An electron in an island with two mirror planes and 7 facets

In nm, the crystal is cut out by z ≥ 0, x + y ≤ 5 and y + z ≤ 4, with their images under sign changes of x and y. Bound the lowest eigenvalue λ of the continuum −∇² with hard walls, and the confinement energy 38.1λ/m meV for an effective mass of m = 0.2 electron masses.

Bounds are rounded outwards (lower ones down, upper ones up). Gaps, percentages and energies in meV come from the printed bounds.

facet | copies | corners | area | distance from (0, 0, 3/2) | copies×area/distance
z = 0 | 1 | (−1, −4, 0), (1, −4, 0), (5, 0, 0), (1, 4, 0), (−1, 4, 0), (−5, 0, 0) | 48 | 3/2 | 32
x + y = 5 | 4 | (5, 0, 0), (1, 4, 0), (5, 0, 4) | 8√2 | 5√2/2 | 64/5
y + z = 4 | 2 | (−1, 4, 0), (−5, 0, 4), (5, 0, 4), (1, 4, 0) | 24√2 | 5√2/4 | 192/5

The volume is 24 + 160/3 + 40 = 352/3, and a ball of that volume has a lower level (Faber–Krahn), so λ ≥ 1.070. A trial state that is constant on scaled copies of the surface gives λ ≤ π²Σ(area/distance)/(3×volume) ≈ π²×83.200/(3×117.33), at most 2.333.

The section at height z has the area S = 48 − 4z − 2z² for 0 ≤ z ≤ 4. By Faber–Krahn in the plane it costs at least V = (2.4048255…)²π/S, so the lowest level of −f″ + Vf is a lower bound. With each slab's least V, integrate −f″ + Vf = 1.21f downwards from f(4) = 0:

down to z | largest S | V ≥ | −f′/f
3.75 | 4.875 | 3.72 | 4.21
3.5 | 9.500 | 1.91 | 2.15
3.25 | 13.88 | 1.30 | 1.41
3 | 18.00 | 1.00 | 1.00
2.75 | 21.88 | 0.830 | 0.725
2.5 | 25.50 | 0.712 | 0.507
2.25 | 28.88 | 0.629 | 0.319
2 | 32.00 | 0.567 | 0.144
1.75 | 34.88 | 0.520 | −0.030
1.5 | 37.50 | 0.484 | −0.216
1.25 | 39.88 | 0.455 | −0.431
1 | 42.00 | 0.432 | −0.706
0.75 | 43.88 | 0.414 | −1.11
0.5 | 45.50 | 0.399 | −1.83
0.25 | 46.88 | 0.387 | −3.81
0 | 48.00 | 0.378 | −132

With no node, λ ≥ 1.21. Among states even under x → −x and y → −y, Liu's Crouzeix–Raviart bound (9668 faces) puts the first two levels above 1.51 and 2.39. Given the second, Lehmann–Goerisch turns each Ritz upper bound into a lower one, here with polynomials on 56 tetrahedra:

degree | functions | lower | upper | gap/upper | time
2 | 67 | 1.54 | 1.77 | 13% | 20 ms
3 | 233 | 1.6972 | 1.7020 | 0.28% | 50 ms
4 | 562 | 1.70025 | 1.70068 | 0.025% | 90 ms
6 | 1933 | 1.700541 | 1.700564 | 0.0014% | 0.6 s

With 1.700541 ≤ λ ≤ 1.700564, the energy is 323.953 to 323.958 meV, of which Faber–Krahn proves 63% and the slices 71%. The lowest level that is odd under x → −x lies in [2.15955, 2.16050], by the same method, so it is 87.43 to 87.63 meV higher. The lowest level that is odd under y → −y lies in [3.293, 3.306], by the same method, so it is 303.3 to 305.9 meV higher.